Dicke model of 20 + 10 qubits

Qubits with Pauli matrices X, Y, Z form groups of N = 20 and 10, and Σₛ sums over group s. They couple to an untruncated mode through q = a + a† and yₛ = ΣₛXᵢ/√Nₛ. In units of a's quantum,
H = a†a + Σ₁Zᵢ + 2Σ₂Zᵢ + 0.2qy₁ + 0.2qy₂.
Enclose the ground energy E over all spin sectors, and ⟨q²⟩.

Bounds and percentage ranges are rounded outwards (lower ends down, upper ends up). Gaps and percentage errors come from the printed numbers.

With |A|² = A†A, a†a = |a − a†|²/4 + q²/4 − 1/2, so the commuting coordinates x = (q, y₁, y₂) have the potential xᵀKx/4, with K = [1, 0.4, 0.4; 0.4, 0, 0; 0.4, 0, 0]. The qubits' splittings are Δ = 2, 4. If each group were an oscillator (Holstein–Primakoff), the squared frequencies would be the eigenvalues of diag(1, 2, 4)(K + diag(0, 2, 4)), so z³ − 21z² + 83.04z − 56.32 = 0 and z ≈ 0.856, 4.10, 16.0. The unrounded roots estimate E as (Σ√z − 7)/2 − 40 ≈ −40.022149514. A product state with ⟨X⟩ = 0, 0, and each mode in its best Gaussian state, gives E ≤ −40.000000. Ritz's method on 5456 permutation-symmetric states about it gives E ≤ −40.022132, a gain of C ≈ 0.0221.

From below, subtract |A|²/4 for one operator A on each mode and each qubit, as if the ground state were a Gaussian in x.
For a: A = (a − a†) + 0.9681q + 0.1353y₁ + 0.0807y₂. Its commutator leaves (0.9681 − 1)/2 = −0.01595.
For a qubit of group 1: A = −icY + 1.4149(X − y₁/√20) + (0.1914q + 1.4084y₁ − 0.0026y₂)/√20. Its own X has the weight 1.4149 + (1.4084 − 1.4149)/20 = 1.414575, so c = 2/1.414575 ≈ 1.4138522 makes the commutator supply Z. In the sum over the group, Σ(X − y/√N)² = N − y² and its cross terms cancel, so the group costs 20(c² + 1.4149²)/4 ≤ 20.004601.
For a qubit of group 2: A = −icY + 2.0007(X − y₂/√10) + (0.1613q − 0.0036y₁ + 1.999y₂)/√10. Its own X has the weight 2.0007 + (1.999 − 2.0007)/10 = 2.00053, so c = 4/2.00053 ≈ 1.99947014, and the cost is 10(c² + 2.0007²)/4 ≤ 20.001704.
Let W's rows be the linear forms in x that end each A. What is left of K is
K + diag(0, 1.4149², 2.0007²) − WᵀW = [0.00013074, 0.00002899, −0.00006673; 0.00002899, 0.0000324, −0.00006047; −0.00006673, −0.00006047, 0.00028024].
That is positive semidefinite, with the nonzero pivots 1.3e-4, 2.6e-5, 1.7e-4, so E ≥ −0.01595 − 20.004601 − 20.001704 = −40.022255.

With more digits, and with parts of W left out:
restriction | lower bound | gap/C | time
no x in the mode's A (adiabatic) | −40.501 | 22 | 20 ms
W diagonal | −40.462 | 20 | 10 ms
no q in the qubits' A | −40.083 | 2.8 | 20 ms
no y in the mode's A | −40.0310 | 0.40 | 20 ms
no restriction | −40.022142 | 4.5e-4 | 20 ms
The oscillator estimate is too low by 0.034% to 0.080% of C.

Re-optimized squares give H + 0.002q² ≥ −40.020026 and H − 0.002q² ≥ −40.024267. Subtracting E ≤ −40.022132 and dividing shows 1.053 ≤ ⟨q²⟩ ≤ 1.0675 in the ground state, where a's vacuum has 1.

With one thing changed, and C taken afresh in each row:
change | product state's energy (⟨X⟩ = 0) | oscillator estimate | E | gap/C
mode–qubit couplings × 0.25 | −40.0000000 | −40.0013363 | [−40.0013374, −40.0013362] | 9.0e-4
× 0.5 | −40.0000000 | −40.0053819 | [−40.0053826, −40.0053809] | 3.2e-4
× 0.75 | −40.0000000 | −40.0122508 | [−40.0122491, −40.0122457] | 2.8e-4
× 1.5 | −40.000000 | −40.052527 | [−40.052466, −40.052417] | 9.3e-4
× 2 | −40.00000 | −40.10203 | [−40.10175, −40.10150] | 0.0025
each N × 4 | −160.0000000 | −160.0221495 | [−160.0221481, −160.0221452] | 1.3e-4
each N × 20 | −800.0000000 | −800.0221495 | [−800.0221510, −800.0221486] | 1.1e-4